Gap of a frustration-free condensate with 3 modes

N bosons with annihilators a, b, c have the Hamiltonian H/N, where H = B₁†B₁ + B₂†B₂ + B₃†B₃ + B₄†B₄ + B₅†B₅ + B₆†B₆ and
B₁ = 4a² − bc
B₂ = ab − ac
B₃ = 2ac − b²
B₄ = b² − bc
B₅ = b² − c²
B₆ = bc − c²
Bound the least nonzero level Δ as N → ∞.

All bounds are rounded outwards (lower ones down, upper ones up). The percentage width comes from the printed bounds.

H is a sum of positive terms hᵢⱼ, one for each pair of particles. On monomials in the creation operators it acts by differentiation, and is an integer matrix. Two particles: H = [[32,0,0,0,−4,0], [0,1,−1,0,0,0], [0,−1,5,−4,0,0], [0,0,−2,6,−1,−2], [−8,0,0,−2,3,−2], [0,0,0,−2,−1,4]] on a²,ab,ac,b²,bc,c². So a pair term has norm at most 33.069.

Upper bounds. A condensate φ on which every B vanishes has zero energy. Move one boson to an eigenvector of the weighted sum of ∇B∇Bᵀ/|φ|². That state is an eigenstate of H/N up to an error of order 1/√N, so each nonzero eigenvalue x is at least Δ. For example, by amplitudes a:b:c,
1:2:2 has [[80,−32,−8], [−32,45,−29], [−8,−29,33]]/9, x(9x² − 158x + 644) = 0, so Δ ≤ (79 − √445)/9 ≤ 6.4339.

Lower bounds. H² sums products of pair terms that coincide (≥ 0), share one particle (T) or are disjoint (R ≥ 0). If T + tR ≥ κH for n particles and some fixed t, averaging over the n-subsets of N particles gives T + tR(n − 3)/(N − 3) ≥ κH(N − 2)/(n − 2). For large N the left side is at most H², so Δ ≥ κ/(n − 2). For n = 3, κ is the least generalized eigenvalue away from the zero mode. On the class of connected states on which H acts:
a³,a²b,a²c,ab²,abc,ac²,b³,b²c,bc²,c³: H = [[96,0,0,0,−4,0,0,0,0,0], [0,34,−2,0,0,0,0,−8,0,0], [0,−2,42,−4,0,0,0,0,−8,0], [0,0,−4,8,−2,−2,0,0,0,0], [−24,0,0,−4,9,−4,−12,0,0,0], [0,0,0,−2,−2,14,0,−4,0,0], [0,0,0,0,−2,0,18,−2,−2,0], [0,−8,0,0,0,−4,−6,12,−4,−6], [0,0,−8,0,0,0,−6,−4,10,−6], [0,0,0,0,0,0,0,−2,−2,12]], T = [[6144,0,0,8,−280,8,48,0,0,0], [0,164,−140,4,0,32,24,−88,40,48], [0,−140,724,−156,4,0,48,40,−136,24], [24,4,−156,38,−17,−18,12,8,32,0], [−1680,0,8,−34,136,−62,−192,28,16,0], [24,32,0,−18,−31,134,48,−60,8,0], [48,8,16,4,−32,16,222,−38,−30,24], [0,−88,40,8,14,−60,−114,124,−40,−66], [0,40,−136,32,8,8,−90,−40,92,−78], [0,16,8,0,0,0,24,−22,−26,102]], κ = −2.993
That proves nothing.

Lower bounds on Δ as n grows. Knabe's version uses only the n-particle gap ε and the pair term's norm, and the other columns are κ/(n − 2):
n | largest matrix | gap ε of H ≥ | Knabe (ε − 33.069)/(n − 2) | t = 0 | t = 1 | t = 100 | seconds
3 | 10 | 4.246 | none | fails (≈ −3.0) | fails (≈ −3.0) | fails (≈ −3.0) | 0.02
4 | 15 | 8.377 | none | fails (≈ −0.64) | 0.0122 | 5.86 | 0.02
5 | 21 | 13.35 | none | 0.187 | 1.23 | 6.27 | 0.03
7 | 36 | 25.68 | none | 0.956 | 2.66 | 6.375 | 0.03
10 | 66 | 47.78 | 1.83 | 1.46 | 3.97 | 6.405 | 0.04
15 | 136 | 83.41 | 3.87 | 1.84 | 5.06 | 6.418 | 0.09
25 | 351 | 149.1 | 5.04 | 2.12 | 5.75 | 6.4257 | 0.6

So 6.4257 ≤ Δ ≤ 6.4339, a width of 0.13% of the upper bound. A worst state (uncertified) at n = 25, t = 100 has mean composition 11:44:45%, against 11:44:44% (100% in all before rounding) for the best condensate above.